Saturation field of competing exchange on a modulated simple cubic lattice, J = (−1, 0.6, 0.8, 0.8)

Spins 1/2 sit on an infinite simple cubic lattice with a periodic pattern of couplings. Its 3D cell has four sites (A1, A2, B1, B2), and B1(−1,0,0) is B1 shifted by (−1,0,0) cells. Each cell's twelve bonds form four symmetry classes:
class 1, J₁ = −1: A1–A2 (making dimers)
class 2, J₂ = 0.6: A1–B1, A1–B1(−1,0,0), A1–B2(0,0,−1), A1–B2(−1,0,−1), A2–B1(0,1,0), A2–B1(−1,1,0), A2–B2, A2–B2(−1,0,0) (making sheets)
class 3, J₃ = 0.8: A1–A2(0,−1,−1) (making dimers)
class 4, J₄ = 0.8: B1–B2, B1–B2(0,−1,−1) (making chains)
H = Σ J Sᵢ·Sⱼ − h Σ Sᶻᵢ counts each bond once, with ħ = 1. Bound h*, the least h at which the fully polarized state is a ground state.

Bounds are rounded outwards (lower ones down, upper ones up), and a tiny safety margin can shift even round values. Gaps come from the printed bounds.

Let p₁, p₂, p₃, p₄ average the singlet projector Π = 1/4 − S·S by class, and n average ν = 1/2 − Sᶻ. A cell's energy exceeds the polarized state's by p₁ − 4.8 p₂ − 0.8 p₃ − 1.6 p₄ + 4hn. Since 0 ≤ Πᵢⱼ ≤ νᵢ + νⱼ, and the antiferromagnetic couplings sum to 3.2 at A1 and 4 at B1, h* ≤ 4.

Give a magnon, or one flipped spin, the amplitudes u = −1, 1, 2, −2 on A1, A2, B1, B2, changing sign with each step along the second or third axis. A bond's Π is then (Δu)²/2, and by class Σ(Δu)² is 4, 8 × 3² = 72, 4 and 2 × 4² = 32. So h* ≥ (−4 + 0.6 × 72 + 0.8 × 4 + 0.8 × 32)/(2 × 10) = 17/5 = 3.4.

A search for compact bound states of two, three or four magnons found none that beats one magnon.

Spread the coefficients of p₁ − 4.8 p₂ − 0.8 p₃ − 1.6 p₄ + 4hn over a cluster to make an operator W, perhaps with added terms whose weights cancel over equivalent places. If W ≥ 0, then summing its symmetry copies shows that no state lies below the polarized one, so h* ≤ h. Here is one of 10 clusters tried with tuned weights, the best trade-off of bound and simplicity in its size range:
I, a square with two of its 16 neighbours: A1, A2, B2, B1, A1(0,1,1), A2(0,−1,−1)
The table has the best h at which a search by Newton's method certified each, to 0.001, with the number of free weights in brackets.
cluster | sites | equal weights | tuned weights | added pair terms | added three-site terms | gap relative to 3.400 | seconds
I | 6 | 3.984 | 3.401 (1) | none free | none free | 0.029% | 0.5

At h = 3.41, number the sites of I from 1 to 6 and share out these weights evenly:
Π, class 1, total 1: 1 over 1–2
Π, class 2, total −4.8: −4.8 over 1–4, 2–3
Π, class 3, total −0.8: −0.8 over 1–6, 2–5
Π, class 4, total −1.6: −1.6 over 3–4
ν, A sites, total 6.82: 6 over 1, 2; 0.82 over 5, 6
ν, B sites, total 6.82: 6.82 over 3, 4
With 1 to 6 flipped spins, W's lowest levels are 0.0083, 0.20, 0.50, 2.0, 7.0, 14. Interval Cholesky factorization proves W ≥ 0.0083 outside the polarized state, where it vanishes, so h* ≤ 3.41. The table's 3.401 comes from a separate certificate at that h, with the weights tuned to seven decimals.

The best upper bound is the table's entry for I with tuned weights, whose certificate isn't printed. So 3.400 ≤ h* ≤ 3.401. The two sides are only 0.001 apart.